Exactly solvable pieces for the SU(3) Heisenberg model on the anisotropic honeycomb lattice, J = (1, 1/2)

SU(3) spins, each with three colours, sit on the infinite anisotropic honeycomb lattice. Its 2D cell has two sites (A1, A2), and A2(−1,0) is A2 shifted by (−1,0) cells. Each cell's three bonds form two symmetry classes:
class 1, J₁ = 1: A1–A2, A1–A2(−1,0) (making chains)
class 2, J₂ = 1/2: A1–A2(0,−1) (making dimers)
H = Σ J Pᵢⱼ counts each bond once, and Pᵢⱼ swaps two sites' colours. Bound the ground-state energy per site, e.

Decimal bounds are rounded outwards (lower ones down, upper ones up). Gaps and percentages come from the printed numbers.

Let pₖ be the mean of ⟨P⟩ over class k. The classes have 1 and 1/2 bonds per site, so e = p₁ + (1/4)p₂. An operator inequality on a small piece, averaged over its symmetry copies, constrains p₁ and p₂ in any state. Minimizing e under such constraints gives a lower bound. A piece's sites are numbered as listed. The sum C of all swaps within a set equals Σ (column − row) over the boxes of its Young diagram, which has at most three rows, and subsets' diagrams combine by the Littlewood–Richardson rule. Diagrams are given by row lengths, in the order of the C terms.

Single bonds allow −1 ≤ p₁, p₂ ≤ 1, so e ≥ −5/4, with the optimum p = (−1, −1).

Stars.
(a) On the three-arm star {A1, A2, A2(−1,0), A2(0,−1)}, P₁₂+P₁₃+P₁₄ = C(1…4) − C(2…4) has minimum −2, at [2,1,1] [2,1] (C = −2, 0), and next −1, at [3,1] [3] (C = 2, 3). Its bonds 1–2, 1–3 (class 1) and 1–4 (class 2) give 2p₁ + p₂ ≥ −2, which the last optimum's −3 violates.
By p₁ ≥ −1 and (a), e = (1/2)p₁ + (1/4)(2p₁ + p₂) ≥ −1/2 − 1/2 = −1, now at p = (−1, 0).

Trial states give upper bounds.
A group of n sites, antisymmetrized in n colours, has P = −1 inside. Between groups of n and m sites with s colours in common, ⟨P⟩ = s/(nm).
Colour {A1, A2} with 1,2 and {A1(0,1), A2(0,1)} with 1,3, and repeat by (1,1) and (1,−1). Then p₁ = (2 × (−1) + 2 × 1/4)/4 = −3/8 and p₂ = 1/4, so e ≤ −5/16 = −0.3125.
Colour {A1, A1(−1,0), A2(−1,0)} with 1,2,3 and {A2, A1(1,0), A2(1,0)} with 1,2,3, and repeat by (1,1) and (1,−2). Then p₁ = (4 × (−1) + 2 × 1/3)/6 = −5/9 and p₂ = 1/3, so e ≤ −17/36 < −0.4722.
Random colours have e = 5/12, and the second state gains 8/9 on that.

Each row keeps the pieces above it, except in the last column. Gaps run from the exact fractions above to the −17/36 of the second state, relative to that gain.
pieces added | inequalities kept for these pieces (the strongest for each left side) | e ≥ | gap | e ≥ from these and single bonds
single bonds | 4 | −1.2500 | 88% | −1.2500
stars | 3 | −1.0000 | 59% | −1.0000
Of the inequalities kept in all rows together, two aren't printed above, as no bound in the table needs them.

So −1.0000 ≤ e ≤ −0.4722. The second state leaves slack 4/9 in p₁ ≥ −1 and 11/9 in (a). Multiplied by 1/2 and 1/4, that is 42% and 58% of the gap of 19/36. With e ≤ −17/36, the inequalities above force p₁ ≤ −0.222. Separable pairs have p₁ ≥ 0, so there are entangled bonds in class 1.

Varying J₂ alone needs no new inequality. The bound is then a broken line:
J₂ | optimal p | e ≥
0 to 1 | (−1, 0) | −1
1 to 2 | (−1/2, −1) | −1/2 − (1/2)J₂